Matching powers in a factorization for a well with exponential walls

(a) A particle on the line has H = −d²/dx² + V with V = (1/4)e^(−4x) + (3/2)e^(−3x) + (5/4)e^(−2x) − (5/2)e^(−x) − e^x + e^(2x) (ħ²/2m = 1). E₀ is its lowest energy. Choose the factorization so as to cancel as much of V as possible. Does it give E₀ exactly?
(b) As in (a), with V = (9/4)e^(−4x) + (9/2)e^(−3x) − (3/4)e^(−2x) − (9/2)e^(−x) − e^x + e^(2x).
(c) As in (a), with V = 4e^(−4x) + 6e^(−3x) − (7/4)e^(−2x) − (11/2)e^(−x) − e^x + e^(2x).

Bounds are rounded outwards (lower ones down, upper ones up). Percentages come from the rounded numbers as printed.

(a) Put y = e^(−x) > 0, so that y′ = −y and V = y⁴/4 + 3y³/2 + 5y²/4 − 5y/2 − 1/y + 1/y².

For real W(x), integrating ‖ψ′ + Wψ‖² by parts gives H = A†A + U, with A = d/dx + W and U = V + W′ − W². As A†A ≥ 0, E₀ ≥ inf U, and a number lies under U if the difference can be written with no negative term. Take W = ay² + by + k + s/y, and cancel the coefficients in U of
  y⁴: 1/4 − a² = 0, take a = −1/2
  y³: 3/2 − 2ab = b + 3/2 = 0, so b = −3/2
  y²: −2ak − b² − 2a + 5/4 = k = 0, so k = 0
  y: −2as − 2bk − b − 5/2 = s − 1 = 0, so s = 1

With W = −y²/2 − 3y/2 + 1/y,
  W′ = y² + 3y/2 + 1/y and W² = y⁴/4 + 3y³/2 + 9y²/4 − y − 3 + 1/y²
  U = 3
is constant. A annihilates χ = exp(−∫W), and W runs from −∞ to ∞, so χ decays at both ends. So E₀ = 3 exactly.

For comparison: take ψ = φ = y^(7/2) e^(−9y/2), so that ψ′/φ = 9y/2 − 7/2. Averaging over the normalized φ², ⟨yⁿ⁺¹⟩/⟨yⁿ⟩ = (n + 7)/9, so ⟨1/y²⟩ = 27/10, ⟨1/y⟩ = 3/2, ⟨y⟩ = 7/9, ⟨y²⟩ = 56/81, ⟨y³⟩ = 56/81 and ⟨y⁴⟩ = 560/729. Then
  kinetic = ⟨81y²/4 − 63y/2 + 49/4⟩ = 14 − 49/2 + 49/4 = 7/4
  potential = ⟨y⁴/4 + 3y³/2 + 5y²/4 − 5y/2 − 1/y + 1/y²⟩ = 140/729 + 28/27 + 70/81 − 35/18 − 3/2 + 27/10 = 9833/7290
and E₀ ≤ 7/4 + 9833/7290 = 45181/14580 < 3.099. That is too high by 3.3% of the zero-point energy (3.02).

(b) Put y = e^(−x) > 0, so that y′ = −y and V = 9y⁴/4 + 9y³/2 − 3y²/4 − 9y/2 − 1/y + 1/y².

Take W = ay² + by + k + s/y, and cancel the coefficients in U of
  y⁴: 9/4 − a² = 0, take a = −3/2
  y³: 9/2 − 2ab = 3b + 9/2 = 0, so b = −3/2
  y²: −2ak − b² − 2a − 3/4 = 3k = 0, so k = 0
  y: −2as − 2bk − b − 9/2 = 3s − 3 = 0, so s = 1

With W = −3y²/2 − 3y/2 + 1/y,
  W′ = 3y² + 3y/2 + 1/y and W² = 9y⁴/4 + 9y³/2 + 9y²/4 − 3y − 3 + 1/y²
  U = 3
is constant. A annihilates χ = exp(−∫W), and W runs from −∞ to ∞, so χ decays at both ends. So E₀ = 3 exactly.

For comparison: take ψ = φ = y⁴ e^(−6y), so that ψ′/φ = 6y − 4. Averaging over the normalized φ², ⟨yⁿ⁺¹⟩/⟨yⁿ⟩ = (n + 8)/12, so ⟨1/y²⟩ = 24/7, ⟨1/y⟩ = 12/7, ⟨y⟩ = 2/3, ⟨y²⟩ = 1/2, ⟨y³⟩ = 5/12 and ⟨y⁴⟩ = 55/144. Then
  kinetic = ⟨36y² − 48y + 16⟩ = 18 − 32 + 16 = 2
  potential = ⟨9y⁴/4 + 9y³/2 − 3y²/4 − 9y/2 − 1/y + 1/y²⟩ = 55/64 + 15/8 − 3/8 − 3 − 12/7 + 24/7 = 481/448
and E₀ ≤ 2 + 481/448 = 1377/448 < 3.074. That is too high by 1.9% of the zero-point energy (3.82).

(c) Put y = e^(−x) > 0, so that y′ = −y and V = 4y⁴ + 6y³ − 7y²/4 − 11y/2 − 1/y + 1/y².

Take W = ay² + by + k + s/y, and cancel the coefficients in U of
  y⁴: 4 − a² = 0, take a = −2
  y³: 6 − 2ab = 4b + 6 = 0, so b = −3/2
  y²: −2ak − b² − 2a − 7/4 = 4k = 0, so k = 0
  y: −2as − 2bk − b − 11/2 = 4s − 4 = 0, so s = 1

With W = −2y² − 3y/2 + 1/y,
  W′ = 4y² + 3y/2 + 1/y and W² = 4y⁴ + 6y³ + 9y²/4 − 4y − 3 + 1/y²
  U = 3
is constant. A annihilates χ = exp(−∫W), and W runs from −∞ to ∞, so χ decays at both ends. So E₀ = 3 exactly.

For comparison: take ψ = φ = y⁵ e^(−8y), so that ψ′/φ = 8y − 5. Averaging over the normalized φ², ⟨yⁿ⁺¹⟩/⟨yⁿ⟩ = (n + 10)/16, so ⟨1/y²⟩ = 32/9, ⟨1/y⟩ = 16/9, ⟨y⟩ = 5/8, ⟨y²⟩ = 55/128, ⟨y³⟩ = 165/512 and ⟨y⁴⟩ = 2145/8192. Then
  kinetic = ⟨64y² − 80y + 25⟩ = 55/2 − 50 + 25 = 5/2
  potential = ⟨4y⁴ + 6y³ − 7y²/4 − 11y/2 − 1/y + 1/y²⟩ = 2145/2048 + 495/256 − 385/512 − 55/16 − 16/9 + 32/9 = 10493/18432
and E₀ ≤ 5/2 + 10493/18432 = 56573/18432 < 3.070. That is too high by 1.7% of the zero-point energy (4.13).